Smearing bounds for a quantum plasma of three species

Point charges Z fill space on a rigid background of charge density −3/(4πr_s³), with Coulomb forces, in Hartree units. We bound the ground-state energy per particle, ε, at r_s = 0.08, 0.6, 4 and 10.

Species | Fixed share | Z | Mass | Statistics
A | 0.3 | 1 | 1 | Fermi, four flavours
B | 0.5 | 2 | 3 | Fermi, one flavour
C | 0.2 | 3 | 8 | Bose

Bounds are rounded outwards (lower ones down, upper ones up) unless marked ≈, and each species' trial energy is rounded up. Gaps come from the printed numbers.

Following Lieb and Narnhofer, smear each charge over a radius R, with a share Q(y) of it within yR. By Newton's theorem that lowers the repulsion, and with the self-energies Z²α/R added the electrostatic energy is positive. Here α = (1 + ∫₀¹Q²/y² dy)/2. The background costs ZβR²/(2r_s³) more, with β = ∫₀¹y² dQ. The best R = r_s∛(Zα/β) bounds the potential energy by −cZ^(5/3)/r_s, where c = (3/2)∛(α²β).

(a) The density ∝ (1 + 4y)(1 − y⁶) has Q = (15/37)y³ + (45/37)y⁴ − (5/37)y⁹ − (18/37)y¹⁰, so Q²/y² = (225/1369)y⁴ + (1350/1369)y⁵ + (2025/1369)y⁶ − (150/1369)y¹⁰ − (990/1369)y¹¹ − (1620/1369)y¹² + (25/1369)y¹⁶ + (180/1369)y¹⁷ + (324/1369)y¹⁸. Then 2α = 1 + 45/1369 + 225/1369 + 2025/9583 − 150/15059 − 165/2738 − 1620/17797 + 25/23273 + 10/1369 + 324/26011 = 1122614435/885258374, and β = 9/37 + 30/37 − 45/407 − 15/37 = 219/407. So ∛(α/β) = 1.056 and c ≤ 0.9005.

(b) The density ∝ (1 + 3y)(1 − y³)/y² has Q = (20/33)y + (10/11)y² − (5/33)y⁴ − (4/11)y⁵, so Q²/y² = 400/1089 + (400/363)y + (100/121)y² − (200/1089)y³ − (260/363)y⁴ − (80/121)y⁵ + (25/1089)y⁶ + (40/363)y⁷ + (16/121)y⁸. Then 2α = 1 + 400/1089 + 200/363 + 100/363 − 50/1089 − 52/363 − 40/363 + 25/7623 + 5/363 + 16/1089 = 14683/7623, and β = 20/99 + 5/11 − 10/99 − 20/77 = 205/693. So ∛(α/β) = 1.482 and c ≤ 0.9747.

(c) The density ∝ y²(1 + 3y²)(1 − y) has Q = (168/73)y⁵ − (140/73)y⁶ + (360/73)y⁷ − (315/73)y⁸, so Q²/y² = (28224/5329)y⁸ − (47040/5329)y⁹ + (140560/5329)y¹⁰ − (206640/5329)y¹¹ + (217800/5329)y¹² − (226800/5329)y¹³ + (99225/5329)y¹⁴. Then 2α = 1 + 3136/5329 − 4704/5329 + 140560/58619 − 17220/5329 + 217800/69277 − 16200/5329 + 6615/5329 = 927788/762047, and β = 120/73 − 105/73 + 280/73 − 252/73 = 43/73. So ∛(α/β) = 1.011 and c ≤ 0.9032.

The uniform ball has α = β = 3/5 and c = 9/10, the best of these. Here ⟨Z^(5/3)⟩ = 0.3 + 0.5 × 3.1748 + 0.2 × 6.2403 = 3.1355, which one radius for all would raise to ∛(⟨Z²⟩²⟨Z⟩) = ∛(4.1² × 1.9) = 3.1728. Ideal Fermi seas bound the kinetic energy by (0.3 × 0.20335 + 0.5 × 0.24010)/r_s² ≈ 0.18106/r_s². From above, fermions take the best of a Fermi sea, a polarized one and a polarized determinant of Gaussians on a bcc lattice while bosons take a Bogoliubov state or a bcc crystal of Gaussians. The species are either mixed but independent, or apart in neutral domains, and the table has each one's energy per particle.

r_s | 0.08 | 0.6 | 4 | 10
ε ≥, uniform balls of one radius | −7.41 | −4.257 | −0.7026 | −0.2838
ε ≥, (a) | −7.01 | −4.203 | −0.6946 | −0.2806
ε ≥, (b) | −9.92 | −4.591 | −0.7528 | −0.3039
ε ≥, (c) | −7.11 | −4.218 | −0.6967 | −0.2814
ε ≥, uniform balls with R ∝ ∛Z | −6.99 | −4.201 | −0.6942 | −0.2804
A mixed | 29.32 (sea) | 0.238 (sea) | −0.0462 (crystal) | −0.0296 (crystal)
B mixed | 19.02 (sea) | −1.931 (crystal) | −0.4627 (crystal) | −0.2015 (crystal)
C mixed | −24.86 (crystal) | −5.234 (crystal) | −0.8870 (crystal) | −0.3643 (crystal)
ε ≤, mixed | 13.34 | −1.940 | −0.4226 | −0.1824
A apart | 104.22 (sea) | 1.328 (sea) | −0.0474 (sea) | −0.0425 (crystal)
B apart | 34.65 (sea) | −2.123 (crystal) | −0.5579 (crystal) | −0.2456 (crystal)
C apart | −30.00 (crystal) | −7.341 (crystal) | −1.2826 (crystal) | −0.5300 (crystal)
ε ≤, apart | 42.60 | −2.131 | −0.5496 | −0.2415
best gap/(0.9⟨Z^(5/3)⟩/r_s) | 58% | 44% | 20% | 14%

With each species in its own neutral domain, the kinetic bound becomes 0.39298/r_s², so ε ≥ 26.12 at r_s = 0.08. That exceeds the upper bound, so there they don't separate in that way.